Two-orbital bosons with pair exchange on the triangular lattice at filling 1

Each site of the infinite triangular lattice holds any number of bosons a and b, with n = n_a + n_b. A site has 6 neighbours.
H = −Σ_⟨ij⟩ K_ij + Σ u_i, with K_ij = a_i†a_j + b_i†b_j + h.c. and u = 6n(n − 1) − 2(a†² + b†²)(a² + b²).
Bound e, the lowest energy per site at mean density ⟨n⟩ = 1.

Bounds and percentage ranges are rounded outwards (lower ends down, upper ends up). Gaps and other percentages come from the printed numbers.

Anderson's bound writes H as a sum of overlapping cluster Hamiltonians h, each at least its lowest level. Single bonds need no chemical potential here. Each h conserves N = Σ n, so small N can be diagonalized (levels at or near the minimum are rounded down, to certified floors). For the tail of large N, h is bounded by a sum of one-site floors, since ±K_ij ≤ n_i + n_j, and (a†² + b†²)(a² + b²) ≤ n² gives u ≥ −6n + 4n².
A bond has h = −K₁₂ + (1/6)(u₁ + u₂). On |b, b⟩, |a, b⟩, |a, a⟩, |b², 0⟩, |ab, 0⟩, |a², 0⟩ (symmetrized) it is [0, 0, 0, −2, 0, 0; 0, 0, 0, 0, −2, 0; 0, 0, 0, 0, 0, −2; −2, 0, 0, 4/3, 0, −2/3; 0, −2, 0, 0, 2, 0; 0, 0, −2, −2/3, 0, 4/3]. For N = 0…4 the lowest levels are 0, −1, −1.6943, −1.593, −1.161. For whole n the floor is (2/3)n² − 2n ≥ n − 10/3 on each end, so h ≥ N − 20/3, which is at least −1.6667 from N = 5 on. So e ≥ 3 × (−1.6943) ≥ −5.083.

Trial states bound e from above. The best Gutzwiller product of one-site states that was found has probabilities P(0), P(1), … ≈ 0.251, 0.522, 0.204, 0.022, 0.001, <0.001, … with a condensate amplitude of 0.93. From its unrounded amplitudes, on-site energy 1.7382 and hopping −5.1946 give e ≤ −3.456. Products of clusters of 2 sites, holding 1/6 of the bonds, give −3.469. Those of 3 sites, holding 1/3 of the bonds, give −3.486.

In the table, a cluster's bonds first have equal weights within a class, each with its share of its ends. Then each u, n and bond gets its own weight. The chemical potential is optimized for every entry. Sectors up to the listed N are certified one by one, on symmetric states, which hold the lowest level by Perron–Frobenius. Gaps from the reweighted bounds to −3.486 are relative to T = 5.20, the size of the hopping energy in the cluster product.
clusters | sites | N ≤ | states in the largest sector | e ≥ (equal) | e ≥ (reweighted) | gap | seconds
bonds | 2 | 18 | 670 | −5.083 | −5.083 | 31% | 0.2
pairs of adjacent bonds | 3 | 8 | 671 | −4.351 | −4.342 | 16% | 0.2
triangles | 3 | 8 | 242 | −4.317 | −4.317 | 16% | 0.08
two triangles on one bond | 4 | 10 | 5408 | −4.192 | −4.182 | 13% | 0.7

Once averaged over the lattice's symmetries, a state has the same ⟨n⟩, ⟨u⟩ and ⟨K⟩ throughout each class, and reweighting exploits that. The optimum of the equally weighted two triangles on one bond has these uncertified averages:
part | averages | its best share of the class's u or K
α: 2 sites of degree 2 | ⟨n⟩ = 1.00, ⟨u⟩ = 1.29 | 0.28
β: 2 sites of degree 3 | ⟨n⟩ = 1.00, ⟨u⟩ = 1.39 | 0.72
4 bonds α–β | ⟨K⟩ = 1.85 | 0.67
1 bond β–β | ⟨K⟩ = 1.84 | 0.33
After reweighting, ⟨u⟩ = 1.36 on sites and ⟨K⟩ = 1.85 on bonds. Leaving the weights of n, of u or of the bonds unoptimized gives −4.182, −4.191 or −4.189. With all weights free, also making equivalent sites agree on every P(n) up to n = 4 adds nothing visible. At the reweighted optimum (−4.182) the 4-site cluster has N = 4, and P(n) ≈ 0.234, 0.546, 0.206, 0.014, <0.001, … on a site of degree 3, against 0.250, 0.524, 0.204, 0.021, 0.001, <0.001, … in the cluster product. Thus −4.182 ≤ e ≤ −3.486, and the Gutzwiller bound is too high by 0.57% to 14% of T.

With the hopping scaled by s, using reweighted two triangles on one bond:
s | e ≥ | Gutzwiller e ≤
1/4 | −0.436 | −0.153
1/2 | −1.531 | −1.050
3/4 | −2.819 | −2.195
5/4 | −5.585 | −4.782
3/2 | −7.012 | −6.149
2 | −9.910 | −8.957
As e is concave in s, the true hopping energy at s = 1 is at least (−9.91 + 3.486)/1 = −6.424 and at most (−3.486 + 0.436)/0.75 < −4.066.